CH₃⁸⁺ as a puckered square: a lower bound from the local energy, built term by term

An electron moves around these fixed nuclei, with positions (x, y, z) in bohr:
  1: charge 6 at (0.003, 0, 0.001)
  2: charge 1 at (−0.179, 0.182, −0.117)
  3: charge 1 at (−0.179, −0.182, −0.117)
  4: charge 1 at (−0.361, 0, 0.001)
E is the ground-state energy. In atomic units, without the constant repulsion between the nuclei, H = −∇²/2 + V, where V is the sum over the nuclei of −(charge)/(distance from the nucleus). Write Δ for ∇².
A variational calculation with many Gaussians gives E ≈ −27.513 (computed). The task is to prove a lower bound without a basis set.

Terms that are alike share a coefficient, and are written as sums:
  Σ is over all the nuclei
  Σ_A is over nucleus 1
  Σ_B is over nuclei 2 and 3
  Σ_C is over nucleus 4
  Σ_K is over the pairs (1, 2) and (1, 3), 0.28 apart
  Σ_L is over the pairs (2, 4) and (3, 4), 0.28 apart
  Σ_M is over the pair (1, 4), 0.36 apart
  Σ_N is over the pair (2, 3), 0.36 apart
  Σ_T is over the triple (1, 2, 3)
  Σ_U is over the triples (1, 2, 4) and (1, 3, 4)
Inside a sum, a, b and d are the electron's distances from the first, second and third nucleus. So |∇a| = 1 and Δa = 2/a, and c = ∇a·∇b is the cosine of the angle between the directions to the two nuclei. Also r² = x² + y² + z².

The local energy of φ = exp(−S) is
  W = Hφ/φ = V + ΔS/2 − |∇S|²/2.
For any state ψ, integration by parts gives ⟨ψ|H − W|ψ⟩ = ∫|∇ψ − ψ∇φ/φ|²/2 ≥ 0, so E ≥ inf W (Barta's inequality). Here S must be finite inside the region. It may have cusps, but no kink across a surface, which would add a delta function to W. W is concave in the coefficients of S, so optimizing them is a convex problem with one constraint for each configuration, and only a few constraints are active. Adding a multiple of f to S changes W at the rate Δf/2 − ∇S·∇f. It can raise the best bound by at most its coefficient times the sum of these rates, weighted by the active constraints' Lagrange multipliers. Limits are for ε → 0⁺. Where W diverges, the constraint is that its leading coefficient is not negative, and the rates are those of that coefficient. The rates use the printed coefficients. Multipliers and optimized values are only computed. The multipliers add up to 1, apart from those where W diverges, and negligible ones are left out. “Proved” means that W ≥ the bound was verified for all configurations by interval arithmetic on boxes, with 1/r as a coordinate far away, and with each pole bounded through its coefficient. Proved bounds are rounded down, and the gaps and their percentages come from the bounds and E as printed.

Start with S = α Σ_A(a) + β Σ_B(a) + γ Σ_C(a), a product of orbitals on all the nuclei. W's poles at the nuclei must not be negative, so α ≥ 6, β ≥ 1 and γ ≥ 1. But far away all the ∇a are parallel, so |∇S|² tends to at least 81, and the best bound is only −81/2. S needs each cusp only near its own nucleus.

Each new term comes from a scan of simple ones, with additive constants sized from the variational calculation. Every candidate in turn is added, with all the coefficients roughly optimized, and one is picked by how close its bound comes to the computed E, with a penalty for a long formula. The other candidates shown are sampled afterwards, favouring those that gain, but leaving out any that beat it or nearly tie. Pairs of the candidates shown are tried too, though some may be skipped. A pair is kept only if it looks clearly better than those tried that include the term picked and have no tiny coefficient. The search also tries dropping a term that it added earlier. These tries are reported only when they are adopted.

Round 1. About 300 candidates are tried for a term δf, including these:
  f = ln(2 Σ_A(exp(−8a)) + Σ_B(exp(−8a)) + Σ_C(exp(−8a))).
  f = x/(0.01 + r²), Δf = 8r²x/(0.01 + r²)³ − 10x/(0.01 + r²)².
  f = Σ_U(1/(a + b + d)).
  f = ln(10 Σ_A(exp(−3a)) + Σ_B(exp(−3a)) + Σ_C(exp(−3a))).
With all the coefficients optimized again:
  f | best δ | bound
  ln(2 Σ_A(exp(−8a)) + Σ_B(exp(−8a)) + Σ_C(exp(−8a))) | −0.23 | −28.8
  x/(0.01 + r²) | no gain (meaning under about 1% of what is left to gain)
  Σ_U(1/(a + b + d)) | −0.030 | −37.3
  ln(10 Σ_A(exp(−3a)) + Σ_B(exp(−3a)) + Σ_C(exp(−3a))) | −1.9 | −28.1
Keep ln(10 Σ_A(exp(−3a)) + Σ_B(exp(−3a)) + Σ_C(exp(−3a))), so that S = α Σ_A(a) + β Σ_B(a) + γ Σ_C(a) + δ ln(10 Σ_A(exp(−3a)) + Σ_B(exp(−3a)) + Σ_C(exp(−3a))).
With δ = −1.94, γ = 0.03, β = 0.07 and α = 0.94, E ≥ −28.12 is proved, which leaves a gap of 0.61 to the computed E.
At the optimum, the active constraints are:
  (1) (−0.011, 0, 0.132), 0.13 from nucleus 1: multiplier 0.57
  (2) (−0.005, 0, −0.187), 0.19 from nucleus 1: multiplier 0.33
  (3) (−0.211, 0.222, −0.145), 0.058 from nucleus 2: multiplier 0.1

Round 2. About 290 candidates are tried for a term ηf, including these:
  f = z/(0.1 + r²)², Δf = 24r²z/(0.1 + r²)⁴ − 20z/(0.1 + r²)³.
  f = Σ_U(ln(a + b + d)).
  f = Σ_L(ln(0.05 + (a − b)²)), Δf = Σ_L(4(a − b)/(a(0.05 + (a − b)²)) − 4(a − b)/(b(0.05 + (a − b)²)) + 4(1 − c)/(0.05 + (a − b)²) + 8(a − b)²(c − 1)/(0.05 + (a − b)²)²).
  f = Σ_K(ln(a + b)), Δf = Σ_K(2/(a(a + b)) + 2/(b(a + b)) − 2(1 + c)/(a + b)²).
With all the coefficients optimized again:
  f | rates at (1), (2), (3) | weighted sum | best η | bound
  z/(0.1 + r²)² | −860, 510, −14 | −320 | −0.00016 | −28.06
  Σ_U(ln(a + b + d)) | −8.9, −7.7, −5.3 | −8.1 | −0.030 | −27.87
  Σ_L(ln(0.05 + (a − b)²)) | 27, −15, −51 | 5.3 | 0.0055 | −28.07
  Σ_K(ln(a + b)) | −17, −7.7, −6.5 | −13 | −0.031 | −27.76
Keep Σ_K(ln(a + b)), so that S = α Σ_A(a) + β Σ_B(a) + γ Σ_C(a) + δ ln(10 Σ_A(exp(−3a)) + Σ_B(exp(−3a)) + Σ_C(exp(−3a))) + η Σ_K(ln(a + b)).
With η = −0.03, δ = −1.96, γ = 0.04, β = 0.133 and α = 0.98, E ≥ −27.78 is proved, which leaves a gap of 0.27.
At the optimum, the active constraints are:
  (1) (0, 0, 0.19), 0.19 from nucleus 1: multiplier 0.78
  (2) (−0.045, 0.063, −0.061), 0.10 from nucleus 1: multiplier 0.22
  (3) (ε − 0.179, 0.182, −0.117), on nucleus 2: εW → β − 0.497δ + 3.53η − 1 (to three digits), multiplier 1.7

Round 3. About 290 candidates are tried for a term ζf, including these:
  f = Σ_M(ln(a + b)), Δf = Σ_M(2/(a(a + b)) + 2/(b(a + b)) − 2(1 + c)/(a + b)²).
  f = ln(Σ_A(exp(−3a)) + 0.1 Σ_B(exp(−3a)) + Σ_C(exp(−3a))).
  f = ln(Σ_A(exp(−3a)) + 1.5 Σ_B(exp(−3a)) + Σ_C(exp(−3a))).
  f = Σ_T(ln(a + b + d)).
  f = ln(Σ_A(exp(−6a)) + 0.1 Σ_B(exp(−6a)) + Σ_C(exp(−6a))).
With all the coefficients optimized again:
  f | rates at (1), (2), (3) | weighted sum | best ζ | bound
  Σ_M(ln(a + b)) | −8.1, 15, 0 | −3.0 | −0.022 | −27.712
  ln(Σ_A(exp(−3a)) + 0.1 Σ_B(exp(−3a)) + Σ_C(exp(−3a))) | 5.1, −10, −0.30 | 1.3 | 0.093 | −27.681
  ln(Σ_A(exp(−3a)) + 1.5 Σ_B(exp(−3a)) + Σ_C(exp(−3a))) | 7.20, −13.1, −1.57 | 0.065 | no gain
  Σ_T(ln(a + b + d)) | −10.8, 27.1, 1.55 | 0.17 | no gain
  ln(Σ_A(exp(−6a)) + 0.1 Σ_B(exp(−6a)) + Σ_C(exp(−6a))) | 11.5, −18.2, −1.26 | 2.8 | 0.031 | −27.687
Keep ln(Σ_A(exp(−3a)) + 0.1 Σ_B(exp(−3a)) + Σ_C(exp(−3a))), so that S = α Σ_A(a) + β Σ_B(a) + γ Σ_C(a) + δ ln(10 Σ_A(exp(−3a)) + Σ_B(exp(−3a)) + Σ_C(exp(−3a))) + η Σ_K(ln(a + b)) + ζ ln(Σ_A(exp(−3a)) + 0.1 Σ_B(exp(−3a)) + Σ_C(exp(−3a))).
With ζ = 0.09, η = −0.031, δ = −2.02, γ = 0.1, β = 0.136 and α = 0.994, E ≥ −27.687 is proved, which leaves a gap of 0.17.
At the optimum, the active constraints are:
  (1) (−0.14, 0, 0.23), 0.27 from nucleus 1: multiplier 0.45
  (2) (0.126, 0, −0.003), 0.12 from nucleus 1: multiplier 0.27
  (3) (−0.05, 0.07, −0.07), 0.11 from nucleus 1: multiplier 0.24
  (4) (−0.49, 0, 0), 0.13 from nucleus 4: multiplier 0.04
  (5) (ε − 0.179, 0.182, −0.117), on nucleus 2: εW → β − 0.497δ + 3.53η − 0.303ζ − 1 (to three digits), multiplier 0.91
  (6) (0.003 + ε, 0, 0.001), on nucleus 1: εW → α − 2.68δ + 7.06η − 2.11ζ − 6 (to three digits), multiplier 0.044

Round 4. About 280 candidates are tried for a term κf, including these:
  f = Σ_L(ab/(0.5 + a + b)), Δf = Σ_L(2a/(b(0.5 + a + b)) + 2b/(a(0.5 + a + b)) + 2c/(0.5 + a + b) − 2a(2 + c)/(0.5 + a + b)² − 2b(2 + c)/(0.5 + a + b)² + 4ab(1 + c)/(0.5 + a + b)³).
  f = Σ_N(ln(a + b)), Δf = Σ_N(2/(a(a + b)) + 2/(b(a + b)) − 2(1 + c)/(a + b)²).
  f = Σ_K(1/(a² + b²)), Δf = Σ_K(−12/(a² + b²)² + 8a²/(a² + b²)³ + 8b²/(a² + b²)³ + 16abc/(a² + b²)³).
  f = Σ_M(ln(a + b)).
  f = Σ_M((a − b)²/(a + b)²), Δf = Σ_M(4(a − b)/(a(a + b)²) − 4(a − b)/(b(a + b)²) + 4(1 − c)/(a + b)² − 4(a − b)²/(a(a + b)³) − 4(a − b)²/(b(a + b)³) + 12(1 + c)(a − b)²/(a + b)⁴).
  f = (x³ − 3xy²)/(0.01 + r²)², Δf = −36x³/(0.01 + r²)³ + 108xy²/(0.01 + r²)³ + 24r²x³/(0.01 + r²)⁴ − 72r²xy²/(0.01 + r²)⁴.
With all the coefficients optimized again:
  f | rates at (1), (2), (3), (4), (5), (6) | weighted sum | best κ | bound
  Σ_L(ab/(0.5 + a + b)) | −0.50, −3.1, 4.0, 0.30, 0.36, 0 | 0.24 | 0.070 | −27.674
  Σ_N(ln(a + b)) | −8.6, −10, 22, −11, 2.7, 0 | 0.73 | no gain
  Σ_K(1/(a² + b²)) | 310, 480, −2800, 160, 0, 0 | −400 | −0.000029 | −27.674
  Σ_M(ln(a + b)) | −6.9, −11, 11, −11, 0, 2.7 | −3.8 | −0.020 | −27.650
  Σ_M((a − b)²/(a + b)²) | 5.5, 3.5, 11, 4.0, 0, −11 | 5.7 | no gain
  (x³ − 3xy²)/(0.01 + r²)² | 26, −1300, −680, 27, 0, 0 | −500 | −0.000017 | −27.675
Keep Σ_M(ln(a + b)), so that S = α Σ_A(a) + β Σ_B(a) + γ Σ_C(a) + δ ln(10 Σ_A(exp(−3a)) + Σ_B(exp(−3a)) + Σ_C(exp(−3a))) + η Σ_K(ln(a + b)) + ζ ln(Σ_A(exp(−3a)) + 0.1 Σ_B(exp(−3a)) + Σ_C(exp(−3a))) + κ Σ_M(ln(a + b)).
With κ = −0.02, ζ = 0.1, η = −0.026, δ = −2.05, γ = 0.139, β = 0.121 and α = 0.956, E ≥ −27.655 is proved, which leaves a gap of 0.14.
At the optimum, the active constraints are:
  (1) (0.15, 0, −0.06), 0.16 from nucleus 1: multiplier 0.36
  (2) (−0.27, 0.27, −0.17), 0.14 from nucleus 2: multiplier 0.22
  (3) (−0.16, 0, 0.19), 0.25 from nucleus 1: multiplier 0.21
  (4) (−0.08, 0.03, −0.05), 0.10 from nucleus 1: multiplier 0.21
  (5) (0.003 + ε, 0, 0.001), on nucleus 1: εW → α − 2.68δ + 7.06η − 2.11ζ + 2.75κ − 6 (to three digits), multiplier 0.62

Round 5. About 280 candidates are tried for a term νf, including these:
  f = ln(Σ(1/(1 + a)²)), for which, with m for the sum, ∇m = Σ((−2/(1 + a)³)∇a), Δm = Σ(6/(1 + a)⁴ − 4/(a(1 + a)³)) and Δf = Δm/m − |∇m|²/m².
  f = ln(Σ(a)), for which, with m for the sum, ∇m = Σ((1)∇a), Δm = Σ(2/a) and Δf = Δm/m − |∇m|²/m².
  f = y²/√(0.01 + r²), Δf = −7y²/((0.01 + r²)√(0.01 + r²)) + 3r²y²/((0.01 + r²)²√(0.01 + r²)) + 2/√(0.01 + r²).
  f = Σ_C(√(0.1 + a²)), Δf = Σ_C(3/√(0.1 + a²) − a²/((0.1 + a²)√(0.1 + a²))).
  f = Σ_C(√(0.05 + a²)), Δf = Σ_C(3/√(0.05 + a²) − a²/((0.05 + a²)√(0.05 + a²))).
With all the coefficients optimized again:
  f | rates at (1), (2), (3), (4), (5) | weighted sum | best ν | bound
  ln(Σ(1/(1 + a)²)) | 4.0, 3.2, 2.1, −8.7, −0.73 | 0.31 | 0.13 | −27.626
  ln(Σ(a)) | −10.4, −9.70, −5.64, 30.4, 1.07 | −0.015 | no gain
  y²/√(0.01 + r²) | 5.3, −3.0, 3.7, 5.7, 0 | 3.2 | 0.0051 | −27.636
  Σ_C(√(0.1 + a²)) | −3.74, −0.336, 2.27, 5.18, 0 | 0.14 | 0.070 | −27.642
  Σ_C(√(0.05 + a²)) | −4.1, −0.59, 2.4, 5.8, 0 | 0.12 | 0.058 | −27.643
Keep ln(Σ(1/(1 + a)²)), so that S = α Σ_A(a) + β Σ_B(a) + γ Σ_C(a) + δ ln(10 Σ_A(exp(−3a)) + Σ_B(exp(−3a)) + Σ_C(exp(−3a))) + η Σ_K(ln(a + b)) + ζ ln(Σ_A(exp(−3a)) + 0.1 Σ_B(exp(−3a)) + Σ_C(exp(−3a))) + κ Σ_M(ln(a + b)) + ν ln(Σ(1/(1 + a)²)).
With ν = 0.14, κ = −0.02, ζ = 0.1, η = −0.023, δ = −2.145, γ = 0.174, β = 0.148 and α = 0.781, E ≥ −27.63 is proved, which leaves a gap of 0.12.
At the optimum, the active constraints are:
  (1) (0.14, 0, −0.13), 0.19 from nucleus 1: multiplier 0.47
  (2) (−0.14, 0, 0.2), 0.25 from nucleus 1: multiplier 0.38
  (3) (−0.14, 0, −0.04), 0.15 from nucleus 1: multiplier 0.08
  (4) (−0.1, 0.05, −0.05), 0.13 from nucleus 1: multiplier 0.07
  (5) (0.003 + ε, 0, 0.001), on nucleus 1: εW → α − 2.68δ + 7.06η − 2.11ζ + 2.75κ − 0.727ν − 6 (to three digits), multiplier 1.2
  (6) (ε − 0.179, 0.182, −0.117), on nucleus 2: εW → β − 0.497δ + 3.53η − 0.303ζ − 0.727ν − 1 (to three digits), multiplier 1.1

Round 6. About 260 candidates are tried for a term τf, including these:
  f = ln(Σ(1/(0.1 + a)²)), for which, with m for the sum, ∇m = Σ((−2/(0.1 + a)³)∇a), Δm = Σ(6/(0.1 + a)⁴ − 4/(a(0.1 + a)³)) and Δf = Δm/m − |∇m|²/m².
  f = y²/(0.05 + r²), Δf = 2/(0.05 + r²) − 14y²/(0.05 + r²)² + 8r²y²/(0.05 + r²)³.
  f = Σ_K(1/(a + b)), Δf = Σ_K(−2/(a(a + b)²) − 2/(b(a + b)²) + 4(1 + c)/(a + b)³).
  f = x²y²/(0.1 + r²)², Δf = 2x²/(0.1 + r²)² + 2y²/(0.1 + r²)² − 44x²y²/(0.1 + r²)³ + 24r²x²y²/(0.1 + r²)⁴.
  f = y²/(0.1 + r²), Δf = 2/(0.1 + r²) − 14y²/(0.1 + r²)² + 8r²y²/(0.1 + r²)³.
  f = Σ_L((a − b)²), Δf = Σ_L(12 − 4a/b − 4b/a − 4c).
  f = ln(Σ_A(exp(−8a)) + 30 Σ_B(exp(−8a)) + Σ_C(exp(−8a))).
With all the coefficients optimized again:
  f | rates at (1), (2), (3), (4), (5), (6) | weighted sum | best τ | bound
  ln(Σ(1/(0.1 + a)²)) | 21, 16, 1.7, 0.53, −17, −17 | −23 | −0.00069 | −27.617
  y²/(0.05 + r²) | 12, 9.1, 14, 9.0, 0, 0 | 11 | 0.0011 | −27.615
  Σ_K(1/(a + b)) | 60, 50, −67, −150, −25, −12 | −12 | −0.0036 | −27.600
  x²y²/(0.1 + r²)² | 1.1, 0.77, 1.3, 0.33, 0, 0 | 0.94 | 0.0063 | −27.621
  y²/(0.1 + r²) | 7.3, 6.3, 8.3, 5.7, 0, 0 | 6.9 | 0.0019 | −27.615
  Σ_L((a − b)²) | −0.73, 0.36, 3.8, 2.0, 0, −0.57 | −0.39 | −0.0079 | −27.624
  ln(Σ_A(exp(−8a)) + 30 Σ_B(exp(−8a)) + Σ_C(exp(−8a))) | 23, 22, −23, −41, −1.1, −7.5 | 4.9 | 0.0026 | −27.618
Keep Σ_K(1/(a + b)), so that S = α Σ_A(a) + β Σ_B(a) + γ Σ_C(a) + δ ln(10 Σ_A(exp(−3a)) + Σ_B(exp(−3a)) + Σ_C(exp(−3a))) + η Σ_K(ln(a + b)) + ζ ln(Σ_A(exp(−3a)) + 0.1 Σ_B(exp(−3a)) + Σ_C(exp(−3a))) + κ Σ_M(ln(a + b)) + ν ln(Σ(1/(1 + a)²)) + τ Σ_K(1/(a + b)).
With τ = −0.0036, ν = 0.116, κ = −0.018, ζ = 0.09, η = −0.041, δ = −2.105, γ = 0.157, β = 0.171 and α = 0.882, E ≥ −27.604 is proved, which leaves a gap of 0.091.

In all, S = 0.882 Σ_A(a) + 0.171 Σ_B(a) + 0.157 Σ_C(a) − 2.105 ln(10 Σ_A(exp(−3a)) + Σ_B(exp(−3a)) + Σ_C(exp(−3a))) − 0.041 Σ_K(ln(a + b)) + 0.09 ln(Σ_A(exp(−3a)) + 0.1 Σ_B(exp(−3a)) + Σ_C(exp(−3a))) − 0.018 Σ_M(ln(a + b)) + 0.116 ln(Σ(1/(1 + a)²)) − 0.0036 Σ_K(1/(a + b))
gives E ≥ −27.604. The gap is 0.33% of the binding energy, −E.